Cutting a C₁₂H₁₀ hydrocarbon with one square and one hexagon into fragments: lower bounds in the Hubbard model

The molecule is C₁₂H₁₀, with the SMILES C=C1C(=C)C2=CC(=C)C(=C)C=C12. Its 12 carbons, numbered in that order, have one π orbital each, and the 13 bonds are 1–2–3–4, 5–6–7–8, 9–10, 11–12, 2–12, 3–5, 5–12, 7–9 and 9–11. The Hamiltonian is H = −t Σ hᵢⱼ + U Σ nᵢ↑nᵢ↓, where hᵢⱼ = Σσ (c†ᵢσ cⱼσ + h.c.) hops along a bond. Here t = 1 and U = 12, so energies are in units of t.

We bound E₀, the lowest energy of this finite lattice model with 12 π electrons, using interacting pieces of at most six atoms.

Bounds are rounded outwards (lower ones down, upper ones up, after a tiny safety margin that can shift even round values). Gaps and percentages come from the printed numbers.

From above, the best determinant found, which breaks spin symmetry with |n↑ − n↓| up to 0.99, gives −2.139 and a Lanczos vector of spin 0 over 853,776 determinants gives E₀ ≤ −2.798, with a hopping energy of −5.44. For a lower bound, put xᵢ = nᵢ − 1 and qᵢ = xᵢ²/2. Since Σxᵢ = 0, the on-site terms equal 12Σqᵢ. If H is cut into pieces, E₀ is at least the sum of their lowest eigenvalues, each taken over all electron numbers N and spins S (Anderson's bound).

Start with the stars (an atom and its neighbours). A piece that lies inside a larger one is dropped. Each term is shared equally among those of the eight pieces that contain it. Like pieces share a row.

piece | how many | N, S | energy ≥
−h₁₂ − (1/2)(h₂₃ + h₂,₁₂) + 12q₁ + 4(q₂ + q₃) + 3q₁₂ | 2 | 4, 1 | −0.6642
−(1/2)(h₂,₁₂ + h₅,₁₂ + h₁₁,₁₂) + 4(q₂ + q₁₁) + 3(q₅ + q₁₂) | 2 | 4, 1 | −0.5516
−(1/2)(h₅₆ + h₆₇) + 3q₅ + 4(q₆ + q₇) | 2 | 3, 1/2 | −0.3773
−(1/2)(h₆₇ + h₇₉) − h₇₈ + 4(q₆ + q₇ + q₉) + 12q₈ | 2 | 4, 1 | −0.6486

So E₀ ≥ −2×0.6642 − 2×0.5516 − 2×0.3773 − 2×0.6486 = −4.4834. The pieces' ground states disagree: ⟨h₆₇⟩ is 0.46 in {6, 7, 8, 9} but 0.63 in {5, 6, 7} (the symmetry-averaged trial state has 0.36), and ⟨q₅⟩ is 0.018 in {2, 3, 4, 5} but 0.066 in {3, 5, 6, 12} (the trial state has 0.023). Moving a little of a term to the piece where it contributes the higher energy raises the sum.

The next table tunes the shares, then adds a free-electron piece that spans the whole graph (its minimum is −Σ|one-electron levels|), and then lets overlapping pieces trade terms Sᵢ·Sⱼ, xᵢxⱼ and longer hops that cancel in the sum. A linking piece is a bond that those rings miss, with its neighbours if that makes at most six.

pieces | how many | atoms in each | equal | tuned | free piece | trades | gap/hopping energy | seconds
bonds | 13 | 2 | −8.837 | −8.408 | −8.188 | −8.188 | 99% | 1.0
stars | 8 | 3–4 | −4.484 | −3.261 | −3.261 | −3.231 | 8.0% | 1.9
connected triples | 20 | 3 | −5.349 | −4.426 | −4.426 | −4.334 | 28% | 4.1
squares and hexagons with linking pieces | 6 | 4–6 | −4.618 | −3.414 | −3.414 | −3.333 | 9.8% | 9.7
connected sets of four | 31 | 4 | −4.921 | −3.246 | −3.246 | −3.152 | 6.5% | 20
bonds with all their neighbours | 9 | 5–6 | −4.050 | −2.986 | −2.986 | −2.940 | 2.6% | 44

For the bonds with all their neighbours, the three steps remove 85%, 0% and 4% of the equal shares' gap. The stars end above the squares and hexagons with linking pieces, although the latter have up to six atoms.

Here is a whole certificate on the bonds with all their neighbours, with the shares from the column “tuned” rounded. Copies are images under the symmetry (1↔4, 2↔3, 5↔12, 6↔11, 7↔9, 8↔10). A piece's slack is its mean in the symmetry-averaged trial state less its bound.

piece | copies | N, S | energy ≥ | slack
−0.52(h₁₂ + h₃₄) − 0.53h₂₃ − 0.28(h₂,₁₂ + h₃₅) − 0.01h₅,₁₂ + 6.17(q₁ + q₄) + 6.42(q₂ + q₃) − 0.03(q₅ + q₁₂) | 1 | 6, 0 | −0.491 | 0.018
−0.48(h₁₂ + h₂,₁₂) − 0.23h₂₃ − 0.21h₅,₁₂ − 0.25h₁₁,₁₂ + 5.83q₁ + 5.64q₂ − 0.03q₃ − 0.02q₅ + 0.66q₁₁ + 5.23q₁₂ | 2 | 6, 0 | −0.388 | 0.037
−0.01h₂₃ − 0.24(h₂,₁₂ + h₃₅) − 0.32(h₅₆ + h₁₁,₁₂) − 0.57h₅,₁₂ − 0.03(q₂ + q₃) + 6.62(q₅ + q₁₂) + 0.82(q₆ + q₁₁) | 1 | 6, 0 | −0.393 | 0.061
0.05(q₁₁ + q₁₂) | 2 | 2, 0 or 2, 1 | −0.001 | 0.003
−0.43h₅₆ − 0.96h₆₇ − 0.94h₇₈ − 0.47h₇₉ + 0.15q₅ + 10.46q₆ + 11.24q₇ + 11.25q₈ − 0.04q₉ | 2 | 5, 1/2 | −0.653 | 0.033
−0.04(h₆₇ + h₉,₁₁) − 0.06(h₇₈ + h₇₉ + h₉,₁₀) + 0.01(q₆ + q₁₁) + 0.8(q₇ + q₉) + 0.75(q₈ + q₁₀) | 1 | 6, 0 | −0.059 | 0.003

So E₀ ≥ −0.491 − 2×0.388 − 0.393 − 2×0.001 − 2×0.653 − 0.059 = −3.027. The slacks of all copies add up to 0.228, which is this certificate's gap up to rounding, and 32% of that lies in the piece on {1, 2, 3, 5, 11, 12} and its image. The best entry in the table of all the cuts gives −2.940 ≤ E₀ ≤ −2.798.